A one-dimensional complex A₃B with contact forces

The real line holds three bosons A of mass 1 and charge −1 and one particle B of mass 9 and charge 4. H = Σpᵢ²/2mᵢ + Σgᵢⱼδ(xᵢ − xⱼ) over six pairs (ħ = 1), with the charges' products g(AA) = 1 and g(AB) = −4. Is A₃B stable, and where is the bottom E of its spectrum?

Decimal bounds, including those on the margin of stability, are rounded outwards (lower ones down, upper ones up). Percentages come from the printed bounds.

A pair of reduced mass μ has the cusp exp(−κ|x|), with κ = −μg: κ(AA) = −1 × 1/2 = −1/2 and κ(AB) = 4 × 9/10 = 18/5. So AB is bound at −½ × 18/5 × 4 = −36/5.

Hall–Post: the internal kinetic energy is the sum of the pairs' relative ones with weights (mᵢ + mⱼ)/12, and each weight divides that pair's energy. Dropping the AA repulsion leaves E ≥ −3 × (36/5)/(5/6) = −648/25 = −25.9200.

Barta: E is at least the least Hψ/ψ of any positive ψ. The product ψ of the six cusps cancels every δ, and decays in each gap at the rate a = Σκ of the pairs spanning it. With vᵢ = −∂ᵢ ln ψ/mᵢ, the two orderings up to reflection have
ordering | a | v | Hψ/ψ = −Σ½mv² | probability
AAAB | 13/5, 31/5, 54/5 | −13/5, −18/5, −23/5, 6/5 | −169/50 − 162/25 − 529/50 − 162/25 = −673/25 | 13/67
AABA | 13/5, 31/5, 13/5 | −13/5, −18/5, 2/5, 13/5 | −169/50 − 162/25 − 18/25 − 169/50 = −349/25 | 54/67
The least value, in AAAB, proves E ≥ −673/25 = −26.9200. The probabilities go as 1/Πa, and averaging gives E ≤ −5519/335 ≤ −16.4746.

The v need not be a gradient. Squaring ∂ᵢ + mᵢvᵢ proves E ≥ −max Σ½mv² whenever the separation speeds of two neighbours, before and after their exchange, add up to at least −2g: −2 for AA and 8 for AB. The optimum rounds to this, with v reversed and negated in mirror images.
ordering | v | Σ½mv²
AAAB | −1.84, −2.84, −3.84, 0.94 | 17.0746
AABA | −2.68, −3.68, 0.32, 3.54 | 17.089
In AABA, for instance, AA has 2 × (−1) = −2, AB has 4 + 4 = 8 with ABAA and BA has 3.22 + 4.78 = 8 with AAAB. Hence E ≥ −17.089.

For an upper bound, let the rate in a gap depend freely on the two groups that it separates: a = 2.9 for A–A₂B, 10 for B–A₃ and 6.3 for A₂–AB.
ordering | probability | v | Σ½mv² | contacts Σga
AAAB | 0.2248 | −2.9, −3.4, −3.7, 10/9 | 22.39 | 2.9 + 6.3 − 40 = −30.8
AABA | 0.7752 | −2.9, −3.4, 17/45, 2.9 | 14.83 | 2.9 − 25.2 − 11.6 = −33.9
The unrounded entries give E ≤ −16.6728, and sums of 3, 8 and 24 such functions, with identical particles told apart and then symmetrized, give −16.7725, −16.8147 and −16.8227 (1.1 s).

Against E ≤ −16.8227, relative gaps are 54% for Hall–Post, 60% for Barta and 1.6% for the unrounded v, whose bound is −17.0847 (6 ms). Dropping the AA repulsion lowers that to −21.704. Uncertified, the optimum's multipliers (and the trial state) give probability 0.707 (0.750) to AABA and 0.293 (0.250) to AAAB, while ⟨δ⟩ is 1.27 (1.39) for AA and 3.16 (3.15) for AB.

The same bound on the fragments gives thresholds of at least −12.8197 for A + A₂B, −36/5 for A₂ + AB and 0 for B + A₃. So A₃B is stable, by at least 4.0030, or about 24% of |E|.